Testing seven moments of three boson modes

The a are boson annihilation operators. Does any state have these means?
  (a) ⟨a₃†a₃⟩ = 0.42, ⟨a₃†a₁²a₂⟩ = 0.2, ⟨a₃†a₁a₂a₃⟩ = −0.3, ⟨a₁†a₂†a₁a₂⟩ = 0.16, ⟨a₁†a₃†a₁a₃⟩ = 0.36, ⟨a₂†a₃†a₁a₂⟩ = 0.14, ⟨a₂†a₃†a₂a₃⟩ = 0.36
  (b) ⟨a₃†a₃⟩ = 1.66, ⟨a₃†a₁²a₂⟩ = 0.1, ⟨a₃†a₁a₂a₃⟩ = −1, ⟨a₁†a₂†a₁a₂⟩ = 0.6, ⟨a₁†a₃†a₁a₃⟩ = 0.1, ⟨a₂†a₃†a₁a₂⟩ = 0.6, ⟨a₂†a₃†a₂a₃⟩ = 1.12
  (c) ⟨a₃†a₃⟩ = 0.24, ⟨a₃†a₁²a₂⟩ = 0.2, ⟨a₃†a₁a₂a₃⟩ = 0, ⟨a₁†a₂†a₁a₂⟩ = 0.16, ⟨a₁†a₃†a₁a₃⟩ = 0.14, ⟨a₂†a₃†a₁a₂⟩ = 0.08, ⟨a₂†a₃†a₂a₃⟩ = 0.04
  (d) ⟨a₃†a₃⟩ = 0.18, ⟨a₃†a₁²a₂⟩ = 0, ⟨a₃†a₁a₂a₃⟩ = 0, ⟨a₁†a₂†a₁a₂⟩ = 0.18, ⟨a₁†a₃†a₁a₃⟩ = 0.08, ⟨a₂†a₃†a₁a₂⟩ = 0.06, ⟨a₂†a₃†a₂a₃⟩ = 0.02

(a) For A = x₁·a₁†a₃ + x₂·a₁a₂ + x₃·a₂a₃ with real x, every state has ⟨A†A⟩ = xᵀMx ≥ 0. Here Mᵢⱼ is the real part of ⟨Oᵢ†Oⱼ⟩, for the operators O in A. The given means are real, so the adjoint of each operator has the same mean:
  M₁₁ = ⟨a₃†a₃⟩ + ⟨a₁†a₃†a₁a₃⟩; M₁₂ = ⟨a₃†a₁²a₂⟩; M₁₃ = ⟨a₃†a₁a₂a₃⟩
  M₂₂ = ⟨a₁†a₂†a₁a₂⟩; M₂₃ = ⟨a₂†a₃†a₁a₂⟩
  M₃₃ = ⟨a₂†a₃†a₂a₃⟩
With the given numbers, M = [[0.78, 0.2, −0.3], [0.2, 0.16, 0.14], [−0.3, 0.14, 0.36]]. No principal 2 × 2 minor is negative. Completing squares,
  50xᵀMx = (1/8)(10x₁ + 8x₂ + 7x₃)² + (95/8)(−2x₁ + x₃)² − 21x₁².

The squared forms are independent, so a negative coefficient makes xᵀMx negative for some x, and no state has these means. For example, A = −2a₁a₂ + a₁†a₃ + a₂a₃ demands ⟨a₃†a₃⟩ + 2⟨a₃†a₁a₂a₃⟩ − 4⟨a₂†a₃†a₁a₂⟩ − 4⟨a₃†a₁²a₂⟩ + 4⟨a₁†a₂†a₁a₂⟩ + ⟨a₁†a₃†a₁a₃⟩ + ⟨a₂†a₃†a₂a₃⟩ ≥ 0, but 0.42 + 2·(−0.3) − 4·0.14 − 4·0.2 + 4·0.16 + 0.36 + 0.36 = −0.18.

(b) With the given numbers, M = [[1.76, 0.1, −1], [0.1, 0.6, 0.6], [−1, 0.6, 1.12]]. Completing squares,
  50xᵀMx = (5/6)(x₁ + 6x₂ + 6x₃)² + (1/26)(−55x₁ + 26x₃)² − (1138/39)x₁².

No state has these means: A = −2a₁a₂ + a₁†a₃ + 2a₂a₃ demands ⟨a₃†a₃⟩ + 4⟨a₃†a₁a₂a₃⟩ − 8⟨a₂†a₃†a₁a₂⟩ − 4⟨a₃†a₁²a₂⟩ + 4⟨a₁†a₂†a₁a₂⟩ + ⟨a₁†a₃†a₁a₃⟩ + 4⟨a₂†a₃†a₂a₃⟩ ≥ 0, but 1.66 + 4·(−1) − 8·0.6 − 4·0.1 + 4·0.6 + 0.1 + 4·1.12 = −0.56.

(c) With the given numbers, M = [[0.38, 0.2, 0], [0.2, 0.16, 0.08], [0, 0.08, 0.04]]. Completing squares,
  50xᵀMx = 2(2x₂ + x₃)² + (1/19)(19x₁ + 10x₂)² − (100/19)x₂².

No state has these means: A = −a₁a₂ + a₁†a₃ + 2a₂a₃ demands ⟨a₃†a₃⟩ + 4⟨a₃†a₁a₂a₃⟩ − 4⟨a₂†a₃†a₁a₂⟩ − 2⟨a₃†a₁²a₂⟩ + ⟨a₁†a₂†a₁a₂⟩ + ⟨a₁†a₃†a₁a₃⟩ + 4⟨a₂†a₃†a₂a₃⟩ ≥ 0, but 0.24 − 4·0.08 − 2·0.2 + 0.16 + 0.14 + 4·0.04 = −0.02.

(d) With the given numbers, M = [[0.26, 0, 0], [0, 0.18, 0.06], [0, 0.06, 0.02]]. Completing squares,
  50xᵀMx = 13x₁² + (3x₂ + x₃)².

No square has a negative coefficient, which proves nothing by itself. But the means are those of (4 + a₁† + 3a₂† + 3a₁†a₂† − 2a₁†a₃† + a₂†a₃† + 2a₂†² − a₃†²)|0⟩, of squared norm 50.